Particular solutions in a convex heptagon

The vertices are A(0, 0), B(3, 0), C(6, 1), D(6, 3), E(5, 4), F(1, 6) and G(0, 1), anticlockwise. Enclose the lowest eigenvalues of the continuum −∇² with hard walls.

Bounds are rounded outwards (lower ones down, upper ones up), and the relative error ε is rounded up.

In polar coordinates about a corner, with θ = 0 on the next side and continuous across the polygon, write [ν] = J_ν(0.889r) sin νθ. If ν is a multiple of 180°/angle, this vanishes on both adjacent sides. The sum u of the terms below solves −∇²u = 0.889²u exactly, and is fitted to be small on the walls. Every fit starts from an accurate finite-element estimate of the level.

corner | angle | terms | r, θ at (3, 2.5) | value there
A | 90° | −3.87[2] | 3.905, 39.8° | −1.759
B | 161.57° | 0.75[1.114] − 0.45[2.228] − 3.26[3.342] | 2.500, 71.6° | 0.674
C | 108.43° | 1.21[1.660] − 1.98[3.320] | 3.354, 63.4° | 0.820
D | 135° | 0.7[4/3] − 0.94[8/3] | 3.041, 54.5° | 0.163
E | 161.57° | 0.02[1.114] + 1.23[2.228] | 2.500, 63.4° | 0.271
F | 74.74° | 3.17[2.408] | 4.031, 41.1° | 1.446
G | 168.69° | −1.36[1.067] + 0.32[2.134] − 0.89[3.201] | 3.354, 116.6° | −0.612

side | u at its midpoint, corner by corner | proved bound on its size along the side
AB | 0.3121 + 0.0345 + 0.0542 + 0.1915 − 0.5889 = 0.0034 | 0.016
BC | −0.3040 + 0.5271 − 0.5010 − 0.1414 + 0.4234 = 0.0041 | 0.012
CD | 0.3545 − 0.7471 − 0.2287 − 0.0213 + 0.6473 = 0.0047 | 0.013
DE | 0.694 − 1.203 + 0.042 + 0.108 + 0.368 = 0.009 | 0.021
EF | 0.0555 + 1.0021 − 0.6043 − 0.1215 − 0.3327 = −0.0009 | 0.021
FG | −0.526 + 0.254 + 0.189 − 0.400 + 0.480 = −0.003 | 0.021
GA | −0.188 + 0.409 − 0.233 − 0.007 + 0.029 = 0.010 | 0.021

On the disc of radius 2.2 about (3, 2.5), the angular mean of u is 1.003 J₀(0.889r), whose square integrates to 1.003²π×2.2²(J₀² + J₁²), with J₀ = 0.249 and J₁ = 0.579 at the rim. So ‖u‖ ≥ 2.46. Then ε = (wall maximum)√area/‖u‖ ≤ 0.021√25.5/2.46 ≤ 0.044, and Moler–Payne puts a level between 0.889²/(1 ± ε), in [0.757, 0.827]. It is λ₁, since finite elements prove λ₂ ≥ 1.80. Longer sums, with the wavenumber refitted, give:

terms | relative error ε | lower | upper | time
16 | 0.031 | 0.768 | 0.818 | 0.1 s
24 | 0.0025 | 0.7916 | 0.7956 | 0.2 s
32 | 0.00064 | 0.7931 | 0.7942 | 0.3 s
40 | 1.2×10⁻⁵ | 0.793605 | 0.793625 | 0.4 s
48 | 3.1×10⁻⁶ | 0.7936125 | 0.7936175 | 0.4 s

With one corner left out and all 32 terms placed at the others, ε is 0.025 without B (ν = 1.114), 0.020 without E (ν = 1.114), 0.012 without D (ν = 4/3), 0.0075 without G (ν = 1.067), 0.0054 without C (ν = 1.660), 0.0014 without A (ν = 2) and 0.00099 without F (ν = 2.408).

Higher levels are enclosed in the same way, and numbered by finite-element bounds on their neighbours.

level | the one before ≤ | the next ≥ | ε, 48 terms | enclosure
2 | 0.794 | 2.02 | 8.2×10⁻⁶ | 1.821101 to 1.821132
3 | 1.83 | 3.31 | 1.1×10⁻⁵ | 2.043479 to 2.043525
4 | 2.05 | 3.38 | 3.8×10⁻⁵ | 3.35771 to 3.35797